Zero-point isotope shift between ⁶Li¹²C⁻ and ⁷Li¹²C⁻

The ³Σ⁻ state of ⁶Li¹²C⁻, not rotating and with electron spin ignored, is modelled in cm⁻¹ on the whole line by

H = −7.1104 d²/dx² + V, V = 10650y² − 600y³ + 600y⁴ − 200y⁵, y = 1 − e⁻ˣ < 1.

Here x = 1.3(r − 2.015) for a bond length r in Å, and the reduced mass 4.0067 u gives the kinetic coefficient K = 7.1104. V was fitted to B3LYP/def2-TZVPPD energies from 1.67 to 2.72 Å (rms error 5 cm⁻¹ about its unrounded minimum) and made to keep a single well outside that range; the rounded numbers define H.

For ⁷Li¹²C⁻ (reduced mass 4.4274 u) V is the same and K = 6.4348. With E(K) the lowest eigenvalue, bound Δ = E(7.1104) − E(6.4348), and the rms spread of r in ⁶Li¹²C⁻. All claims are about this model, not about experiment.

Bounds, including derived ones and any figure marked "at least", are rounded outwards (lower ones down, upper ones up). Percentages of Δ come from the printed bounds, and ⟨V⟩ is the printed upper bound less the kinetic energy.

Sturm's theorem gives V ≥ 10450y², a Morse curve, so at each K used below

E(K) ≥ √(10450K) − K/4.

This is 270.80 for ⁶Li¹²C⁻ and 257.70 for ⁷Li¹²C⁻. The state exp(−px − be⁻ˣ) has kinetic energy Kp/2. For ⁶Li¹²C⁻, p = 38.26 and b = 38.8 give 136.0220 and ⟨V⟩ ≈ 137.5694, so E ≤ 273.5914, with energy variance 6.477. For ⁷Li¹²C⁻, p = 40.26 and b = 40.8 give 129.5325 and ⟨V⟩ ≈ 130.8107, so E ≤ 260.3432, with energy variance 5.424. From V ≥ 10400y², the next levels are at least 799.8 and 761.5. Temple's inequality subtracts 6.477/526.21 and 5.424/501.16, leaving the lower bounds 273.5790 and 260.3323.

Subtracting gives 10.4 ≤ Δ ≤ 15.9 with the Morse bound. But H is linear in K, so E(K) is concave, and the slope Δ/0.6756 lies between those of chords reaching a distance h further out on either side, to fictitious masses. Errors in E are then multiplied by 0.6756/h, while curvature costs more as h grows. With h = 3, the Morse formula gives E(10.1104) ≥ 322.51 and E(3.4348) ≥ 188.59, so

(322.51 − 273.5914)/3 ≤ Δ/0.6756 ≤ (260.3432 − 188.59)/3, or 11.0 ≤ Δ ≤ 16.2.

The table repeats this with three grades of bound on E, each also calculated at the fictitious masses. The last multiplies the trial state by a sextic in y (5 ms per mass), which gives [273.5877812, 273.5877813] and [260.3398774, 260.3398776] for the two real ones.

Δ from | Morse | Temple | Temple, 7 functions
subtraction | [10.4, 15.9] | [13.235, 13.260] | [13.2479036, 13.2479039]
h = 3 | [11.0, 16.2] | [11.7, 15.8] | [11.7, 15.8]
h = 1 | [10.4, 15.9] | [12.4, 14.2] | [12.4, 14.2]
h = 0.3 | [6, 20] | [12.7, 13.8] | [12.78, 13.76]
h = 0.06 | [−19, 44] | [12.74, 13.75] | [12.89, 13.63]
h = 0.01 | [−176, 193] | [12.1, 14.4] | [12.91, 13.60]

With the Morse bound, chords at h = 3 narrow the width from 42% of Δ to 39%. With Temple's, subtraction (0.19% of Δ) beats the best chords (7.6%, at h = 0.06). With 7 functions, subtraction (2.3×10⁻⁶% of Δ) beats the best chords (5.2%, at h = 0.01). The table's best ends give 13.2479036 ≤ Δ ≤ 13.2479039 cm⁻¹. The harmonic rule √10650·(√7.1104 − √6.4348) = 13.3996 is too high by at least 0.15; less the Morse term 0.6756/4 it is 13.2307, too low by at least 0.017.

The slope dE/dK is ⟨−d²/dx²⟩. Chords to K = 7.1104 ± 0.007, with 11 functions, put it between 19.1214 and 19.131, so Heisenberg's inequality gives Var x ≥ 1/(4·19.131). In the other direction, the sum rule Σₙ(Eₙ − E₀)|x₀ₙ|² = 7.1104 gives Var x ≤ 7.1104/(E₁ − E₀). From V ≥ 10450y², E₂ ≥ 1318, and Lehmann's method with 10 functions proves E₁ − E₀ ≥ 536.033. Dividing by the scale 1.3 Å⁻¹, the rms spread of r in ⁶Li¹²C⁻ lies in [8.793, 8.860] pm. A grid solution has 8.827 pm, with 1.5% of the sum rule beyond n = 1 (both uncertified). The harmonic value 8.7433 pm is too low by at least 0.049 pm.

Gaps and ratios use the printed bounds unless stated. Intermediate decimals and uncertified values are each rounded from full precision.